Free energy of the four-state Potts ferromagnet on the stacked square–octagon lattice with two types of bond

The infinite stacked square–octagon lattice has sites A, B, C and D in each cell (x,y,z). With a bare letter meaning cell 0, the bonds of type 1 are the translates of A–A(0,0,1), A–B, A–C, B–B(0,0,1), B–D, C–C(0,0,1), C–D and D–D(0,0,1); those of type 2 are the translates of A–D(0,−1,0) and B–C(−1,0,0). Each site has one of the colours a, b, c, d, and δᵢⱼ is 1 for equal colours and 0 otherwise. The Boltzmann weight has a factor 2^δᵢⱼ for each bond of type 1 and (11/10)^δᵢⱼ for each bond of type 2. Z sums these weights on a box of N sites with free boundaries. Bound p = lim (ln Z)/N, which is −βf per site.

Bounds are rounded outwards (lower ones down, upper ones up). Gaps and percentages come from the printed numbers.

The best product state found is uniform. By Gibbs–Bogoliubov, p is at least any state's entropy plus its mean log weight, here ln 4 + (1/2) ln 2 + (1/8) ln(11/10), so p ≥ 1.7447.

Order the sites by z, then y, then x, then letter, and write the weight as a product of one factor W per site, which depends on that site and on a few earlier ones, its shield. Summing over the last site turns its W into a number R(shield), and so on backwards, so each site multiplies Z by between min R and max R. Moving a positive factor from some sites in one W to their translates in another leaves p unchanged, and can make R more even. Each site is numbered 0, and its shield 1, 2, … is the first k of its list, but always includes those before the semicolon, with which it interacts.
A: D(0,−1,0), A(0,0,−1); C(0,0,−1), B(0,0,−1), D(0,0,−1), C(−1,0,0), B(1,0,−1), A(0,1,−1)
B: A, C(−1,0,0), B(0,0,−1); D(0,0,−1), C(0,0,−1), A(0,1,−1), D(0,−1,0), B(0,1,−1)
C: A, C(0,0,−1); B, D(0,0,−1), B(1,0,−1), D(1,0,−1), A(1,0,−1), A(0,1,−1)
D: C, B, D(0,0,−1); A(0,1,−1), A, B(0,1,−1), C(0,1,−1), D(0,1,−1)
Shield states are listed up to permuting the colours.

With nothing moved, only the sites that interact with site 0 matter.
A: W = 2^δ₀₂ · (11/10)^δ₀₁, so R(aa) = 11/5 + 3 = 26/5, R(ab) = 11/10 + 2 + 2 = 51/10.
B: W = 2^(δ₀₁ + δ₀₃) · (11/10)^δ₀₂, so R(aaa) = 22/5 + 3 = 37/5, R(aab) = R(abb) = 11/5 + 2 + 2 = 31/5, R(aba) = 4 + 11/10 + 2 = 71/10, R(abc) = 2×2 + 11/10 + 1 = 61/10.
C: W = 2^(δ₀₁ + δ₀₂), so R(aa) = 4 + 3 = 7, R(ab) = 2×2 + 2 = 6.
D: W = 2^(δ₀₁ + δ₀₂ + δ₀₃), so R(aaa) = 8 + 3 = 11, R(aab) = R(aba) = R(abb) = 4 + 2 + 2 = 8, R(abc) = 3×2 + 1 = 7.
Hence 51/10 × 61/10 × 6 × 7 ≤ e^(4p) ≤ 26/5 × 37/5 × 7 × 11, and 1.793 ≤ p ≤ 1.999.

At k = 3, move factors from 2,3 of A to 1,0 of C; 1,2 of C to 0,3 of A and 1,2 of D to 0,3 of C.
A: W = 2^δ₀₂ · (11/10)^δ₀₁ · (18/19)^δ₂₃ · (6/5)^δ₀₃, so R(aaa) = 1188/475 + 3×18/19 = 2538/475, R(aab) = 11/5 + 6/5 + 2 = 27/5, R(aba) = 33/25 + 2 + 2 = 133/25, R(abb) = 99/95 + 216/95 + 2×18/19 = 99/19, R(abc) = 11/10 + 2 + 6/5 + 1 = 53/10.
B: W = 2^(δ₀₁ + δ₀₃) · (11/10)^δ₀₂, so R(aaa) = 22/5 + 3 = 37/5, R(aab) = R(abb) = 11/5 + 2 + 2 = 31/5, R(aba) = 4 + 11/10 + 2 = 71/10, R(abc) = 2×2 + 11/10 + 1 = 61/10.
C: W = 2^(δ₀₁ + δ₀₂) · (19/18)^δ₀₁ · (5/6)^δ₁₂ · (7/6)^δ₀₃, so R(aaa) = 665/162 + 3×5/6 = 535/81, R(aab) = 95/27 + 35/36 + 2×5/6 = 665/108, R(aba) = 133/54 + 2 + 2 = 349/54, R(abb) = 19/9 + 7/3 + 2 = 58/9, R(abc) = 19/9 + 2 + 7/6 + 1 = 113/18.
D: W = 2^(δ₀₁ + δ₀₂ + δ₀₃) · (6/7)^δ₁₂, so R(aaa) = 48/7 + 3×6/7 = 66/7, R(aab) = 24/7 + 12/7 + 2×6/7 = 48/7, R(aba) = R(abb) = 4 + 2 + 2 = 8, R(abc) = 3×2 + 1 = 7.
Hence 99/19 × 61/10 × 665/108 × 48/7 ≤ e^(4p) ≤ 27/5 × 37/5 × 535/81 × 66/7, and 1.800 ≤ p ≤ 1.955.

At k = 4, move factors from 2,4 of A to 1,0 of B; 2,3 of A to 1,0 of C; 1,3 of B to 0,4 of A; 1,2 of C to 0,3 of A; 1,3 of C to 1,0 of B; 2,3 of D to 0,4 of B; 1,2 of D to 0,3 of C and 1,3 of D to 0,4 of C.
A: W = 2^δ₀₂ · (11/10)^δ₀₁ · (22/23)^δ₂₄ · (21/22)^δ₂₃ · (13/11)^δ₀₄ · (6/5)^δ₀₃, so R(aaaa) = 5.588, R(aaab) = 5.557, R(aaba) = 5.548, R(aabb) = 2.200 + 1.418 + 2 = 5.618, R(aabc) = 5.582, R(abaa) = 5.560, R(abab) = 5.437, R(abac) = 5.502, R(abba) = 5.441, R(abbb) = 5.420, R(abbc) = 5.424, R(abca) = 5.500, R(abcb) = 1.0522 + 2.2609 + 1.1478 + 0.9565 ≈ 5.417, R(abcc) = 5.518, R(abcd) = 5.482.
B: W = 2^(δ₀₁ + δ₀₃) · (11/10)^δ₀₂ · (23/22)^δ₀₁ · (11/13)^δ₁₃ · (18/17)^δ₀₁ · (7/6)^δ₀₄, so R(aaaa) = 4.8081 + 3×0.8462 ≈ 7.347, R(aaab) = 6.801, R(aaba) = 6.841, R(aabb) = 6.769, R(aabc) = 6.602, R(abaa) = 6.994, R(abab) = 6.525, R(abac) = 6.511, R(abba) = 6.783, R(abbb) = 6.781, R(abbc) = 6.581, R(abca) = 6.683, R(abcb) = 6.497, R(abcc) = 6.647, R(abcd) = 2.214 + 1.100 + 2.000 + 1.167 = 6.481.
C: W = 2^(δ₀₁ + δ₀₂) · (22/21)^δ₀₁ · (5/6)^δ₁₂ · (17/18)^δ₁₃ · (7/6)^(δ₀₃ + δ₀₄), so R(aaaa) = 4.489 + 3×0.787 = 6.850, R(aaab) = 6.340, R(aaba) = 6.713, R(aabb) = 6.293, R(aabc) = 6.270, R(abaa) = 6.471, R(abab) = 6.401, R(abac) = 2.309 + 1.889 + 1.102 + 0.944 = 6.244, R(abba) = 6.778, R(abbb) = 6.817, R(abbc) = R(abcb) = 6.595, R(abca) = 6.611, R(abcc) = 6.456, R(abcd) = 6.429.
D: W = 2^(δ₀₁ + δ₀₂ + δ₀₃) · (6/7)^(δ₁₂ + δ₁₃ + δ₂₃), so R(aaaa) = R(aaab) = 1728/343 + 3×216/343 = 2376/343, R(abca) = R(abcb) = R(abcc) = R(abcd) = 3×2 + 1 = 7, and otherwise R = 48/7.
Hence, rounding outwards, 5.417 × 6.480 × 6.243 × 48/7 ≤ e^(4p) ≤ 5.619 × 7.347 × 6.851 × 7, and 1.828 ≤ p ≤ 1.898.

Next, arbitrary moved factors are optimized for each side separately, the lower one by a local search. The upper bound is then the Markov entropy decomposition, which replaces the entropy per site by that of a site given its shield. Gaps are relative to Δ = p − 1.7448, the gain over uniformly random states, which is 0.108 at the midpoint of the best bounds.
k | shield states | p ≥ | p ≤ | gap/Δ | time
2 | 14 | 1.793 | 1.999 | 191% | 0.08 s
3 | 20 | 1.812 | 1.929 | 108% | 0.09 s
4 | 60 | 1.840 | 1.876 | 33% | 0.1 s
5 | 204 | 1.8493 | 1.8593 | 9.3% | 0.2 s
6 | 748 | 1.8506 | 1.8567 | 5.6% | 0.3 s
7 | 2,860 | 1.8512 | 1.8554 | 3.9% | 1 s
8 | 11,180 | 1.8515 | 1.8545 | 2.8% | 8 s

The Bethe approximation, 1.8449, lies 6.1% of Δ below the best lower bound. At k = 5, the upper bound is 1.999 with nothing moved, no better with one-site factors, 1.8649 with pairs, 1.8594 with triples and 1.8593 with four-site factors, as with all factors.

The local distribution that attains the k = 8 upper bound has, uncertified, ⟨δᵢⱼ⟩ = 0.434 on type 1 and ⟨δᵢⱼ⟩ = 0.315 on type 2, against 0.250 and 0.250 in the product state. With the weight (11/10)^(δᵢⱼ) changed to w^(δᵢⱼ), w = 22/25 gives p ≤ 1.8263 and w = 11/8 gives p ≤ 1.8936. As p is convex in ln w, with slope (1/2)⟨δᵢⱼ⟩ on type 2, chords to p ≥ 1.8515 prove 0.22 ≤ ⟨δᵢⱼ⟩ ≤ 0.38, averaged over bonds of type 2.